The equation of state of the Kondo lattice model on the chain with third-neighbour bonds

Spin-½ electrons move on an infinite one-dimensional lattice. Each site i also has a localized spin ½, labelled i′. The bonds are of two types:
  α (first neighbours): j–(j+1), with t = 1
  β (third neighbours): j–(j+3), with t = 0.25
Each site has four bonds.

  H = −Σ_bonds t T_ij + Σ_sites J_K S_i·S_i′,

with T_ij = Σ_σ (c†_iσ c_jσ + h.c.), n_i = n_i↑ + n_i↓ and S_i the spin at i. Here J_K = 0.5. Let e(n) be the ground-state energy per site at n electrons per site. What do bounds on it prove about the chemical potential, the charge gap at n = 1 and phase separation?

Bounds are rounded outwards (lower ones down, upper ones up), and the lines' intercepts down. Percentages come from the printed numbers.

Lower bounds come from Anderson's argument. In a symmetry-averaged state equivalent terms have equal means, so one cell of H − μ Σ n_i has the same mean as any cluster operator h with the same total coefficient for each type of term. That mean is at least the lowest level of h over all particle numbers. The coefficients are optimized on the sites 0 1 3, and then on 0 1 2 3 4, there with T_ij and S_i·S_j allowed on further pairs, in 4 s a point. Upper bounds are from matrix-product states of bond dimension up to 56. The gap between the two is given relative to the energy that the upper bound gains over uncorrelated sites, filled at random so as to minimize just the on-site terms.

At n = 1, with sites numbered from 1 as listed, the coefficients on three sites round to
  h = −T_12 − 0.25 T_13 + 0.5 S_1·S_1′.
With 0, 1, 2, … electrons the lowest levels are about 0.00, −1.24, −2.074, −2.074, −2.074, −1.24, 0.00. The proved minimum gives e ≥ −2.0745 ≥ −2.075.

The table's other lower bounds, including all those on 5 sites, come from separate certificates that are not shown. Unless stated otherwise, what follows uses the better lower bound in each row. Each certificate holds at every density, as a line of slope μ below e(n).
n | lower bound, 3 sites | lower bound, 5 sites | upper bound | uncorrelated sites | gap | the better bound's line
1/4 | −0.684 | −0.657 | −0.596 | −0.094 | 12% | −0.07 − 2.349n
1/3 | −0.911 | −0.853 | −0.754 | −0.125 | 16% | −0.072 − 2.345n
1/2 | −1.302 | −1.091 | −0.990 | −0.188 | 13% | −0.749 − 0.684n
2/3 | −1.681 | −1.177 | −1.122 | −0.250 | 6.3% | −0.939 − 0.357n
3/4 | −1.806 | −1.203 | −1.160 | −0.281 | 4.9% | −0.996 − 0.277n
1 | −2.075 | −1.249 | −1.218 | −0.375 | 3.7% | −1.249
5/4 | −1.806 | −1.203 | −1.160 | −0.281 | 4.9% | −1.55 + 0.277n
Exactly, e(0) = 0 and e(2) = 0.

Since e is convex, its slopes on either side of n lie between those of any chords to a lower and a higher density. The best chords give:
  n = 1/4: μ ≥ (−0.657 − 0)/0.25 ≥ −2.63 and μ ≤ (−0.990 + 0.657)/0.25 ≤ −1.33
  n = 1/3: μ ≥ (−0.853 − 0)/(1/3) ≥ −2.56 and μ ≤ (−0.990 + 0.853)/(1/6) ≤ −0.82
  n = 1/2: μ ≥ (−1.091 + 0.596)/0.25 ≥ −1.98 and μ ≤ (−1.160 + 1.091)/0.25 ≤ −0.27
  n = 2/3: μ ≥ (−1.177 + 0.990)/(1/6) ≥ −1.13 and μ ≤ (−1.218 + 1.177)/(1/3) ≤ −0.12
  n = 3/4: μ ≥ (−1.203 + 0.990)/0.25 ≥ −0.86 and μ ≤ (−1.218 + 1.203)/0.25 ≤ −0.06
  n = 1: μ ≥ (−1.249 + 1.160)/0.25 ≥ −0.36 and μ ≤ (−1.160 + 1.249)/0.25 ≤ 0.36
  n = 5/4: μ ≥ (−1.203 + 1.218)/0.25 ≥ 0.06 and μ ≤ (0 + 1.203)/0.75 ≤ 1.61
The charge gap at n = 1, the jump of the slope, is at most 0.36 + 0.36 = 0.72. Chords cannot show that it is positive.

If two densities coexist, e is linear between them. That rules out these pairs, and any that enclose them:
  0 and 1/2: mixed with weights 1/2 and 1/2, they have energy at least −0.546, but e(1/4) ≤ −0.596;
  1/4 and 2/3: mixed with weights 2/5 and 3/5, they have energy at least −0.969, but e(1/2) ≤ −0.990;
  1/3 and 1: mixed with weights 1/2 and 1/2, they have energy at least −1.051, but e(2/3) ≤ −1.122;
  3/4 and 5/4: mixed with weights 1/2 and 1/2, they have energy at least −1.203, but e(1) ≤ −1.218;
  1 and 2: mixed with weights 3/4 and 1/4, they have energy at least −0.937, but e(5/4) ≤ −1.160.

At a given μ the density minimizes e − μn. A line a + sn and a trial value Φ of e − μn then require a + (s − μ)n ≤ Φ.
  At μ = −1.8 the state with n = 1/3 reaches −0.154, so n ≥ (−0.154 + 0.070)/(−2.349 + 1.8) ≥ 0.15 and n ≤ (−0.154 + 0.749)/(−0.684 + 1.8) ≤ 0.54.
  At μ = −1.3 the state with n = 1/2 reaches −0.340, so n ≥ (−0.340 + 0.070)/(−2.349 + 1.3) ≥ 0.25 and n ≤ (−0.340 + 0.939)/(−0.357 + 1.3) ≤ 0.64.
  At μ = −0.8 the state with n = 1/2 reaches −0.590, so n ≥ (−0.590 + 0.070)/(−2.349 + 0.8) ≥ 0.33 and n ≤ (−0.590 + 0.996)/(−0.277 + 0.8) ≤ 0.78.
  At μ = −0.2 the state with n = 1 reaches −1.018, so n ≥ (−1.018 + 0.749)/(−0.684 + 0.2) ≥ 0.55 and n ≤ (−1.018 + 1.550)/(0.277 + 0.2) ≤ 1.12.